Anticommutation bounds for the Ising–Dzyaloshinskii–Moriya model on an 8-site fragment of the face-centred cubic lattice

With Pauli matrices X, Y, Z on 8 sites, H is the sum of
−3ZᵢZⱼ + XᵢYⱼ − YᵢXⱼ on i–j = 1–3, 1–4, 2–3, 2–5, 2–6, 3–4, 3–5, 3–6, 5–6, 5–7, 5–8, 6–7, 6–8, 7–8
Bound its lowest eigenvalue E₀.

Bounds, including those on the stars' eigenvalues, are rounded outwards (lower ones down, upper ones up). Percentages come from the printed bounds.

The 42 terms alone give E₀ ≥ −14×3 − 28×1 = −70. If strings P anticommute in pairs, (Σ cP)² = Σ c². Split H into such groups, and add up their minima:
  −3Z₁Z₃ − Y₁X₄ + X₃Y₄ ≥ −√11
  X₁Y₃ − 3Z₂Z₃ + X₃Y₆ ≥ −√11
  −Y₁X₃ − 3Z₁Z₄ − Y₃X₄ ≥ −√11
  X₁Y₄ ≥ −1
  X₂Y₃ − Y₂X₆ − 3Z₃Z₆ ≥ −√11
  −Y₂X₃ − 3Z₃Z₄ − Y₃X₆ ≥ −√11
  −3Z₂Z₅ + X₃Y₅ + X₅Y₇ ≥ −√11
  X₂Y₅ − Y₃X₅ − 3Z₅Z₆ ≥ −√11
  −Y₂X₅ − 3Z₂Z₆ ≥ −√10
  X₂Y₆ − 3Z₆Z₇ + X₆Y₈ ≥ −√11
  −3Z₃Z₅ − Y₅X₆ + X₅Y₈ ≥ −√11
  X₅Y₆ − Y₅X₇ − 3Z₅Z₈ ≥ −√11
  −3Z₅Z₇ − Y₆X₇ − Y₇X₈ ≥ −√11
  −Y₅X₈ − 3Z₆Z₈ + X₇Y₈ ≥ −√11
  X₆Y₇ − Y₆X₈ − 3Z₇Z₈ ≥ −√11
So E₀ ≥ −13×√11 − 1 − √10 ≥ −47.279.

Halving some terms between two groups does better:
  −1.5Z₁Z₃ + 0.5X₁Y₄ − 0.5Y₃X₄ ≥ −√2.75
  −1.5Z₁Z₃ − 0.5Y₁X₄ + 0.5X₃Y₄ ≥ −√2.75
  0.5X₁Y₃ − 1.5Z₁Z₄ + 0.5X₃Y₄ ≥ −√2.75
  0.5X₁Y₃ − 0.5Y₁X₄ − 1.5Z₃Z₄ ≥ −√2.75
  −0.5Y₁X₃ − 1.5Z₁Z₄ − 0.5Y₃X₄ ≥ −√2.75
  −0.5Y₁X₃ + 0.5X₁Y₄ − 1.5Z₃Z₄ ≥ −√2.75
  −3Z₂Z₃ − Y₂X₆ + X₃Y₆ ≥ −√11
  X₂Y₃ − 3Z₂Z₅ + X₃Y₅ ≥ −√11
  −Y₂X₃ + X₂Y₅ − 3Z₂Z₆ ≥ −√11
  −Y₂X₅ − 3Z₃Z₅ − Y₅X₇ ≥ −√11
  X₂Y₆ − Y₃X₆ − 3Z₆Z₇ ≥ −√11
  −Y₃X₅ − 3Z₃Z₆ − Y₅X₆ ≥ −√11
  −3Z₅Z₆ + X₅Y₇ − Y₅X₈ ≥ −√11
  X₅Y₆ − 3Z₅Z₈ + X₆Y₈ ≥ −√11
  −3Z₅Z₇ + X₆Y₇ + X₇Y₈ ≥ −√11
  X₅Y₈ − Y₆X₈ − 3Z₇Z₈ ≥ −√11
  −Y₆X₇ − 3Z₆Z₈ − Y₇X₈ ≥ −√11
So E₀ ≥ −6×√2.75 − 11×√11 ≥ −46.433.

Or split H into stars, each with half of each of one site's bonds. Their lowest eigenvalues are at least −3.001 for {1,4}, −4.501 for {2,7,8} and −7.501 for {3,5,6}, so E₀ ≥ −42.008.

From above, take a stabilizer state with Z₁Z₃ = Z₁Z₄ = Z₂Z₃ = Z₂Z₅ = Z₂Z₆ = Z₅Z₇ = Z₅Z₈ = +1. Then Z₃Z₄ = Z₁Z₃·Z₁Z₄ = +1, Z₃Z₅ = Z₂Z₃·Z₂Z₅ = +1, Z₃Z₆ = Z₂Z₃·Z₂Z₆ = +1, Z₅Z₆ = Z₂Z₅·Z₂Z₆ = +1, Z₆Z₇ = Z₂Z₅·Z₂Z₆·Z₅Z₇ = +1, Z₆Z₈ = Z₂Z₅·Z₂Z₆·Z₅Z₈ = +1 and Z₇Z₈ = Z₅Z₇·Z₅Z₈ = +1. The other 28 terms average 0, as each anticommutes with one of these (X₁Y₃ with Z₁Z₄, Y₁X₃ with Z₁Z₄, X₁Y₄ with Z₁Z₃, Y₁X₄ with Z₁Z₃, X₂Y₃ with Z₁Z₃, Y₂X₃ with Z₁Z₃, X₂Y₅ with Z₂Z₃, Y₂X₅ with Z₂Z₃, …). So E₀ ≤ −14×3 = −42.

Diagonalization certifies −42.00001 ≤ E₀ ≤ −41.99999. Relative to that upper bound, the groups are 11% off, the stars 0.019% and the stabilizer state <0.001%. A moment bound minimizes ⟨H⟩ requiring only ⟨O†O⟩ ≥ 0, for O in the span of 1 and:
  the 24 single Paulis (140 moments after symmetry): E₀ ≥ −65.309, 55% off
  the 42 terms, knowing only which anticommute (Lovász): E₀ ≥ −45.453, 8.2% off
  the terms, with their true products (522 moments, 0.1 s): E₀ ≥ −42.0001, <0.001% off
  + all strings on a site or bond (1862 moments, 2 s): E₀ ≥ −42.0001, <0.001% off

Uncertified means of each type of term:
term | Lovász | last relaxation | a ground state
ZZ | 0.924 | 1.000 | 1.000
XY | −0.237 | 0.000 | 0.000
YX | 0.237 | 0.000 | 0.000